Weighted clusters for the spin-1 bilinear-biquadratic model on the diamond lattice, b = −2

Spins 1 sit on the infinite diamond lattice. Its 3D cell has two sites (A1, A2), and A2(1,0,0) is A2 shifted by (1,0,0) cells. Each cell's four bonds are equivalent, with J = 1: A1–A2, A1–A2(1,0,0), A1–A2(0,1,0), A1–A2(0,0,−1).
H = Σ J [Sᵢ·Sⱼ + b (Sᵢ·Sⱼ)²] counts each bond once, with b = −2 and ħ = 1. Bound the ground-state energy per site, e.

Bounds are rounded outwards (lower ones down, upper ones up), and a tiny safety margin can shift even round values. Gaps and percentages come from the printed numbers.

Let c be the mean of ⟨S·S⟩ over the bonds and q that of ⟨(S·S)²⟩ over the bonds. Then e = 2c − 4q. One bond has S·S = −2, −1, 1 at total spin 0, 1, 2, with levels −10, −3, −1. Term by term, e ≥ −2 × 10 = −20.0000.

Any state bounds e from above. These repeat a unit along the given cell vectors, perhaps with commuting or disjoint gates on top, so that interval arithmetic can evaluate them on the infinite lattice.
optimized unit | repeated by | e ≤
two unentangled spins | (1,0,0) (0,1,0) (0,0,1) | −10 + 10⁻⁶
one 10-site cluster | (1,0,0) (1,−1,1) (0,2,3) | −10.7532
one 10-site cluster joined by two 3-site and two 2-site gates | (1,0,2) (1,−1,−1) (0,2,1) | −11.0939

For Anderson's cluster bound, spread one cell's total couplings, 4 for c and −8 for q, over the matching terms in a cluster, to make an operator W. Averaged over its symmetry copies, ⟨W⟩ = 2e in the ground state, so e ≥ λ/2 for its lowest eigenvalue λ. The weights can be tuned, and other terms added with weights that cancel over equivalent places, since neither changes that average. These are five of 12 clusters tried with tuned weights, each the best trade-off of bound and simplicity in its size range, except IV, picked as a weaker contrast:
I, A1 with its four neighbours: A1, A2, A2(1,0,0), A2(0,1,0), A2(0,0,−1)
II, a hexagon: A1, A2, A1(−1,0,0), A2(−1,1,0), A1(−1,1,0), A2(0,1,0)
III, a bond with its six neighbours: A1, A2, A1(−1,0,0), A1(0,−1,0), A1(0,0,1), A2(1,0,0), A2(0,1,0), A2(0,0,−1)
IV, a hexagon with two of its twelve neighbours: A1, A2, A1(−1,0,0), A2(−1,1,0), A1(−1,1,0), A2(0,1,0), A1(0,1,1), A1(−1,1,1)
V, A1 with three of its four neighbours and six further sites: A1, A2(1,0,0), A2(0,1,0), A2(0,0,−1), A1(1,0,0), A1(0,1,0), A1(0,0,−1), A2(1,1,0), A2(1,0,−1), A2(0,1,−1)

The table has certified lower bounds on e, with the number of free weights in brackets. The gap is from a row's best bound to the best trial state's energy, relative to 5.7606, that state's depth below the infinite-temperature energy −16/3.
cluster | sites | bonds | equal weights | tuned weights | added pair terms | added four-site terms | gap | seconds
I | 5 | 4 | −12.1730 | none free | none free | none free | 19% | <0.1
II | 6 | 6 | −13.9653 | none free | none free | none free | 50% | <0.1
III | 8 | 7 | −12.3074 | −12.0978 (2) | −12.0637 (4) | −12.0637 (6) | 17% | 0.4
IV | 8 | 8 | −12.9337 | −12.6851 (6) | −12.3170 (24) | −12.2942 (101) | 21% | 10
V | 10 | 12 | −12.4948 | none free | −12.2535 (2) | not run | 20% | 7
On III, tuned weights close 17% of the gap from −12.3074, added pair terms 2.8% and added four-site terms none. The 5 sites of I beat the 6 of II by 1.7923.

Number the sites of III from 1 to 8. Each row's terms share its weight evenly.
for | terms | equal weight | mean in a ground state of that W | tuned weight
c | 1–2 | 4/7 | −0.766 | 2.5
c | 1–6, 1–7, 1–8, 2–3, 2–4, 2–5 | 24/7 | −1.221 | 1.5
q | 1–2 | −8/7 | 1.988 | −1
q | 1–6, 1–7, 1–8, 2–3, 2–4, 2–5 | −48/7 | 2.584 | −7
Equal weights let q be 1.988 on 1–2 but 2.584 on the equivalent 1–6. Tuning gives these two terms the weights −1.0 and −1.2, and both means become 2.450 in a mixture of the tuned W's lowest states. For total Sᶻ = 0, 1, 2, 3, 4, W's lowest levels are −24.1958, −24.0236, −23.7107, −23.2104, −22.6601, and no other sector goes below the least of them. With these rounded weights, interval Cholesky factorization proves W ≥ −24.1958, so e ≥ −12.0979. The table's −12.0978 comes from a separate certificate, with the weights tuned to seven decimals.

That optimum still tells apart operators that the lattice makes equivalent. Added terms equalize the set below, the best of up to four tried, using one of the two further free weights.
added terms | mean beforehand | weight
S·S on 1–3, 1–4, 1–5, 2–6, 2–7, 2–8 | 0.866 | −1.9
S·S on 3–4, 3–5, 4–5, 6–7, 6–8, 7–8 | 0.922 | 1.9
The four earlier weights are now 1, 3, −2, −6. With this rounding, W ≥ −24.1275, so e ≥ −12.0638, a gain of 0.0341. The table's −12.0637 comes from a separate certificate, with all four free weights tuned to seven decimals.

The best lower bound is the table's entry for III with added pair terms, whose certificate isn't printed. So −12.0637 ≤ e ≤ −11.0939, which is 1.0939 to 2.0637 below the unentangled state's −10. Diagonalizing 12 sites with periods (1,0,2) (1,−1,−1) (0,2,0) gives an uncertified −11.7700.
uncertified mean | optimum of cluster III | best trial state | difference × coefficient in e
c | −1.1338 | −1.0583 | 0.1510
q | 2.4490 | 2.2443 | 0.8188
The last column adds up to 0.9698, which is cluster III's gap.

Retuning cluster III, without added terms, at other values of b gives these bounds, beside its uncertified means:
b | e ≥ | c | q
−3.5 | −19.4879 | −1.09 | 2.47
−3 | −17.0170 | −1.11 | 2.47
−2.5 | −14.5529 | −1.13 | 2.46
−1.5 | −9.6550 | −1.17 | 2.44
−1 | −7.2302 | −1.20 | 2.41
0 | −2.5001 | −1.25 | 2.29
Used as a trial state at another b, the original ground state has energy e + (2q)(b + 2), which can't be below that row's bound. Since e ≤ −11.0939, b = 0 gives q ≥ (−2.5001 + 11.0939)/4 ≥ 2.148 and b = −3.5 gives q ≤ (−19.4879 + 11.0939)/(−3) ≤ 2.798.